A Schur complement for a lattice exciton on a graph of seven sites and 16 bonds

The bonds ⟨ij⟩ are 1–2, 1–3, 1–4, 1–5, 2–4, 2–5, 2–6, 2–7, 3–4, 3–5, 3–6, 3–7, 4–6, 4–7, 5–6, 5–7. An electron hops with amplitude −t and a hole with −t′. They have energy U on the same site and V on bonded sites. Enclose the lowest eigenvalue E₀ for
  (a) t = 2; t′ = 3; U = −4; V = 0
  (b) t = 2; t′ = 4; U = −4; V = −1
  (c) t = 2 on 2–4, 2–5, 3–4, 3–5 and 1 elsewhere; t′ = 4; U = −2; V = −2

Bounds, including intermediate ones, are rounded outwards (lower ones down, upper ones up). Percentages come from the rounded numbers as printed.

(a) Let ψ depend on the particles' sites, in the order named. No off-diagonal element is positive, so by Perron–Frobenius some ground state is nonnegative and has every symmetry. Up to the site permutations (2 4 3 5), (1 6), (1 7) and (2 3), the amplitudes (with their weights) are ψ₁ on [1,1] (3), ψ₂ on [1,2] (12), ψ₃ on [1,6] (6), ψ₄ on [2,1] (12), ψ₅ on [2,2] (4), ψ₆ on [2,3] (4), ψ₇ on [2,4] (8). The weight w counts the configurations that share an amplitude. H is symmetric for the squared norm Σ wψ², and ⟨H⟩ = Σ wψ(Hψ)/Σ wψ². On the amplitudes, H acts as
  (Hψ)₁ = −4ψ₁ − 12ψ₂ − 8ψ₄
  (Hψ)₂ = −3ψ₁ − 6ψ₂ − 6ψ₃ − 2ψ₅ − 2ψ₆ − 4ψ₇
  (Hψ)₃ = −12ψ₂ − 8ψ₄
  (Hψ)₄ = −2ψ₁ − 4ψ₃ − 4ψ₄ − 3ψ₅ − 3ψ₆ − 6ψ₇
  (Hψ)₅ = −6ψ₂ − 9ψ₄ − 4ψ₅ − 10ψ₇
  (Hψ)₆ = −6ψ₂ − 9ψ₄ − 10ψ₇
  (Hψ)₇ = −6ψ₂ − 9ψ₄ − 5ψ₅ − 5ψ₆

Single out ψ₂, which has the lowest diagonal entry. Call its index a, and write Hₐₖ for the coefficient of ψₖ in (Hψ)ₐ. The block Q of the other amplitudes has no positive off-diagonal element. So for any positive vector u, it exceeds the diagonal matrix of the ratios dₖ = (Qu)ₖ/uₖ by a sum of squares. Eliminating those amplitudes then proves H ≥ E, if E is below every dₖ and Σₖ HₐₖHₖₐ/(dₖ − E) ≤ Hₐₐ − E. With u = (1, …, 1) the ratios are −12, −8, −22, −23, −19, −19, and E = −25.1 passes:
  36/(−12 + 25.1) + 72/(−8 + 25.1) + 12/(−23 + 25.1) + 12/(−19 + 25.1) + 24/(−19 + 25.1) ≤ 18.5746 ≤ −6 + 25.1 = 19.1.

For an upper bound, ψ = (5, 5, 4, 5, 7, 6, 6) has Hψ = (−120, −119, −100, −121, −163, −135, −140) and ⟨H⟩ = (−1800 − 7140 − 2400 − 7260 − 4564 − 3240 − 6720)/(75 + 300 + 96 + 300 + 196 + 144 + 288) ≤ −23.6769. Second-order perturbation theory, Hₐₐ − Σₖ HₐₖHₖₐ/(Hₖₖ − Hₐₐ), gives −6 − 18 − 12 − 6 − 2 − 4 = −48, provably too low.

Hence −25.1 ≤ E₀ ≤ −23.6769, a gap of 7.2% of the trial energy's depth below the best unsymmetrized configuration (at −4). Numerically (uncertified) E₀ ≈ −23.6954, so the lower bound has 99% of the slack.

(b) Now
  (Hψ)₁ = −4ψ₁ − 16ψ₂ − 8ψ₄
  (Hψ)₂ = −4ψ₁ − 9ψ₂ − 8ψ₃ − 2ψ₅ − 2ψ₆ − 4ψ₇
  (Hψ)₃ = −16ψ₂ − 8ψ₄
  (Hψ)₄ = −2ψ₁ − 4ψ₃ − 5ψ₄ − 4ψ₅ − 4ψ₆ − 8ψ₇
  (Hψ)₅ = −6ψ₂ − 12ψ₄ − 4ψ₅ − 12ψ₇
  (Hψ)₆ = −6ψ₂ − 12ψ₄ − 12ψ₇
  (Hψ)₇ = −6ψ₂ − 12ψ₄ − 6ψ₅ − 6ψ₆ − ψ₇

Single out ψ₂. With u = (1, …, 1) the ratios are −12, −8, −27, −28, −24, −25, and E = −30.24 passes:
  64/(−12 + 30.24) + 128/(−8 + 30.24) + 12/(−28 + 30.24) + 12/(−24 + 30.24) + 24/(−25 + 30.24) ≤ 21.1246 ≤ −9 + 30.24 = 21.24.

For an upper bound, ψ = (6, 6, 5, 6, 8, 7, 7) has Hψ = (−168, −176, −144, −178, −224, −192, −205) and ⟨H⟩ = (−3024 − 12672 − 4320 − 12816 − 7168 − 5376 − 11480)/(108 + 432 + 150 + 432 + 256 + 196 + 392) ≤ −28.9196. Second-order perturbation theory gives −9 − 64/5 − 128/9 − 12/5 − 4/3 − 3 ≈ −42.756, provably too low.

Hence −30.24 ≤ E₀ ≤ −28.9196, a gap of 5.3% of the trial energy's depth below the best unsymmetrized configuration (at −4). Numerically E₀ ≈ −28.9345, so the lower bound has 99% of the slack.

(c) Now
  (Hψ)₁ = −2ψ₁ − 16ψ₂ − 4ψ₄
  (Hψ)₂ = −4ψ₁ − 10ψ₂ − 8ψ₃ − ψ₅ − ψ₆ − 2ψ₇
  (Hψ)₃ = −16ψ₂ − 4ψ₄
  (Hψ)₄ = −ψ₁ − 2ψ₃ − 6ψ₄ − 4ψ₅ − 4ψ₆ − 8ψ₇
  (Hψ)₅ = −3ψ₂ − 12ψ₄ − 2ψ₅ − 12ψ₇
  (Hψ)₆ = −3ψ₂ − 12ψ₄ − 12ψ₇
  (Hψ)₇ = −3ψ₂ − 12ψ₄ − 6ψ₅ − 6ψ₆ − 2ψ₇

Single out ψ₂. With u = (1, …, 1) the ratios are −6, −4, −25, −26, −24, −26, and E = −27.19 passes:
  64/(−6 + 27.19) + 128/(−4 + 27.19) + 3/(−26 + 27.19) + 3/(−24 + 27.19) + 6/(−26 + 27.19) ≤ 17.0434 ≤ −10 + 27.19 = 17.19.

With u = (6, 5, 8, 9, 9, 9) the ratios are −22/3, −32/5, −26, −74/3, −68/3, −74/3, and E = −26.27 passes:
  64/(−22/3 + 26.27) + 128/(−32/5 + 26.27) + 3/(−74/3 + 26.27) + 3/(−68/3 + 26.27) + 6/(−74/3 + 26.27) ≤ 16.2675 ≤ −10 + 26.27 = 16.27.

For an upper bound, ψ = (5, 6, 5, 8, 9, 8, 9) has Hψ = (−138, −155, −128, −203, −240, −222, −234) and ⟨H⟩ = (−2070 − 11160 − 3840 − 19488 − 8640 − 7104 − 16848)/(75 + 432 + 150 + 768 + 324 + 256 + 648) ≤ −26.0648. Second-order perturbation theory gives −10 − 8 − 64/5 − 3/8 − 3/10 − 3/4 = −32.225, provably too low.

Hence −26.27 ≤ E₀ ≤ −26.0648, a gap of 0.85% of the trial energy's depth below the best unsymmetrized configuration (at −2). Numerically E₀ ≈ −26.0823, so the lower bound has 91% of the slack.